A ferromagnet with one antiferromagnetic bond on a graph of seven sites and ten bonds

For spins ½, Dᵢⱼ = 1/4 − Sᵢ·Sⱼ projects a pair on its singlet. Up to which K is the polarized state, of energy 0, a ground state?
  (a) H = 3D₁₂ + 3D₂₄ + 3D₂₅ + 3D₃₆ + 3D₃₇ + 3D₄₅ + 4D₄₆ + 4D₅₇ + 3D₆₇ − K·D₁₃
  (b) H = D₁₂ + D₁₃ + D₂₄ + D₂₅ + D₃₆ + D₃₇ + D₄₅ + D₄₆ + D₅₇ − K·D₆₇
  (c) H = D₁₂ + D₁₃ + D₂₅ + D₃₆ + 2D₃₇ + 2D₄₅ + 2D₄₆ + 3D₅₇ + D₆₇ − K·D₂₄
  (d) H = D₁₂ + D₁₃ + D₂₄ + D₂₅ + D₃₆ + D₃₇ + D₄₅ + D₄₆ + D₆₇ − K·D₅₇

Bounds are rounded outwards (lower ones down, upper ones up).

(a) By the octopus inequality of Caputo, Liggett and Richthammer, a star of positive couplings obeys Σᵢ JᵢDₖᵢ ≥ Σ JᵢJⱼDᵢⱼ/ΣJ, summed over the pairs of its ends, just as a star of conductances equals a mesh. Remove sites 2, 4, 5, 6 and 7 in turn:
  3D₁₂ + 3D₂₄ + 3D₂₅ ≥ D₁₄ + D₁₅ + D₄₅, making 4D₄₅
  D₁₄ + 4D₄₅ + 4D₄₆ ≥ (4/9)D₁₅ + (4/9)D₁₆ + (16/9)D₅₆, making (13/9)D₁₅
  (13/9)D₁₅ + (16/9)D₅₆ + 4D₅₇ ≥ (16/45)D₁₆ + (4/5)D₁₇ + (64/65)D₆₇, making (4/5)D₁₆ and (259/65)D₆₇
  (4/5)D₁₆ + 3D₃₆ + (259/65)D₆₇ ≥ (78/253)D₁₃ + (518/1265)D₁₇ + (777/506)D₃₇, making (306/253)D₁₇ and (2295/506)D₃₇
  (306/253)D₁₇ + (2295/506)D₃₇ ≥ (4590/4807)D₁₃, making (24/19)D₁₃
So H ≥ (24/19 − K)D₁₃, whatever the number of flipped spins.

One flipped spin with amplitudes cᵢ has 2⟨ψ|Dᵢⱼ|ψ⟩ = (cᵢ − cⱼ)². Take the network's voltages, in reverse order: c₁ = 19, c₃ = 0,
  c₇ = (15c₃ + 4c₁)/19 = 4
  c₆ = (195c₃ + 259c₇ + 52c₁)/506 = 4
  c₅ = (36c₇ + 13c₁ + 16c₆)/65 = 7
  c₄ = (4c₅ + 4c₆ + c₁)/9 = 7
  c₂ = (c₁ + c₄ + c₅)/3 = 11
Then 2⟨ψ|H|ψ⟩ = 3·8² + 3·4² + 3·4² + 3·4² + 3·4² + 4·3² + 4·3² − 19²K = 456 − 361K. The threshold is exactly K = 24/19 ≈ 1.2632.

Subtracting the mean of c leaves this unchanged, and makes the squared norm 612 − 52²/7 = 1580/7. At K = 2, then, the ground-state energy is at least 24/19 − 2 = −14/19 ≥ −0.7369 and at most (456 − 722)/(2·(1580/7)) = −931/1580 ≤ −0.5892. Numerically (uncertified) it is −0.606.

(b) Remove sites 1, 2, 4, 3 and 5 in turn:
  D₁₂ + D₁₃ ≥ (1/2)D₂₃
  (1/2)D₂₃ + D₂₄ + D₂₅ ≥ (1/5)D₃₄ + (1/5)D₃₅ + (2/5)D₄₅, making (7/5)D₄₅
  (1/5)D₃₄ + (7/5)D₄₅ + D₄₆ ≥ (7/65)D₃₅ + (1/13)D₃₆ + (7/13)D₅₆, making (4/13)D₃₅ and (14/13)D₃₆
  (4/13)D₃₅ + (14/13)D₃₆ + D₃₇ ≥ (56/403)D₅₆ + (4/31)D₅₇ + (14/31)D₆₇, making (21/31)D₅₆ and (35/31)D₅₇
  (21/31)D₅₆ + (35/31)D₅₇ ≥ (105/248)D₆₇, making (7/8)D₆₇
So H ≥ (7/8 − K)D₆₇.

The voltages are c₆ = 8, c₇ = 0,
  c₅ = (5c₇ + 3c₆)/8 = 3
  c₃ = (14c₆ + 13c₇ + 4c₅)/31 = 4
  c₄ = (7c₅ + 5c₆ + c₃)/13 = 5
  c₂ = (2c₄ + 2c₅ + c₃)/5 = 4
  c₁ = (c₂ + c₃)/2 = 4
Then 2⟨ψ|H|ψ⟩ = 1² + 1² + 4² + 4² + 2² + 3² + 3² − 8²K = 56 − 64K. The threshold is exactly K = 7/8 = 0.875.

The squared norm becomes 146 − 28²/7 = 34. At K = 1, then, the ground-state energy is at least 7/8 − 1 = −1/8 = −0.125 and at most (56 − 64)/(2·34) = −2/17 ≤ −0.1176. Numerically it is −0.118.

(c) Remove sites 1, 3, 5, 6 and 7 in turn:
  D₁₂ + D₁₃ ≥ (1/2)D₂₃
  (1/2)D₂₃ + D₃₆ + 2D₃₇ ≥ (1/7)D₂₆ + (2/7)D₂₇ + (4/7)D₆₇, making (11/7)D₆₇
  D₂₅ + 2D₄₅ + 3D₅₇ ≥ (1/3)D₂₄ + (1/2)D₂₇ + D₄₇, making (11/14)D₂₇
  (1/7)D₂₆ + 2D₄₆ + (11/7)D₆₇ ≥ (1/13)D₂₄ + (11/182)D₂₇ + (11/13)D₄₇, making (16/39)D₂₄, (11/13)D₂₇ and (24/13)D₄₇
  (11/13)D₂₇ + (24/13)D₄₇ ≥ (264/455)D₂₄, making (104/105)D₂₄
So H ≥ (104/105 − K)D₂₄.

The voltages are c₂ = 105, c₄ = 0,
  c₇ = (11c₂ + 24c₄)/35 = 33
  c₆ = (14c₄ + 11c₇ + c₂)/26 = 18
  c₅ = (c₂ + 2c₄ + 3c₇)/6 = 34
  c₃ = (2c₆ + 4c₇ + c₂)/7 = 39
  c₁ = (c₂ + c₃)/2 = 72
Then 2⟨ψ|H|ψ⟩ = 33² + 33² + 71² + 21² + 2·6² + 2·34² + 2·18² + 3·1² + 15² − 105²K = 10920 − 11025K. The threshold is exactly K = 104/105 ≈ 0.9905.

The squared norm becomes 20299 − 301²/7 = 7356. At K = 1, then, the ground-state energy is at least 104/105 − 1 = −1/105 ≥ −0.0096 and at most (10920 − 11025)/(2·7356) = −35/4904 ≤ −0.0071. Numerically it is −0.00715.

(d) Remove sites 1, 2, 4, 3 and 6 in turn:
  D₁₂ + D₁₃ ≥ (1/2)D₂₃
  (1/2)D₂₃ + D₂₄ + D₂₅ ≥ (1/5)D₃₄ + (1/5)D₃₅ + (2/5)D₄₅, making (7/5)D₄₅
  (1/5)D₃₄ + (7/5)D₄₅ + D₄₆ ≥ (7/65)D₃₅ + (1/13)D₃₆ + (7/13)D₅₆, making (4/13)D₃₅ and (14/13)D₃₆
  (4/13)D₃₅ + (14/13)D₃₆ + D₃₇ ≥ (56/403)D₅₆ + (4/31)D₅₇ + (14/31)D₆₇, making (21/31)D₅₆ and (45/31)D₆₇
  (21/31)D₅₆ + (45/31)D₆₇ ≥ (315/682)D₅₇, making (13/22)D₅₇
So H ≥ (13/22 − K)D₅₇.

The voltages are c₅ = 22, c₇ = 0,
  c₆ = (15c₇ + 7c₅)/22 = 7
  c₃ = (14c₆ + 13c₇ + 4c₅)/31 = 6
  c₄ = (7c₅ + 5c₆ + c₃)/13 = 15
  c₂ = (2c₄ + 2c₅ + c₃)/5 = 16
  c₁ = (c₂ + c₃)/2 = 11
Then 2⟨ψ|H|ψ⟩ = 5² + 5² + 1² + 6² + 1² + 6² + 7² + 8² + 7² − 22²K = 286 − 484K. The threshold is exactly K = 13/22 ≈ 0.5909.

The squared norm becomes 1171 − 77²/7 = 324. At K = 1, then, the ground-state energy is at least 13/22 − 1 = −9/22 ≥ −0.4091 and at most (286 − 484)/(2·324) = −11/36 ≤ −0.3055. Numerically it is −0.323.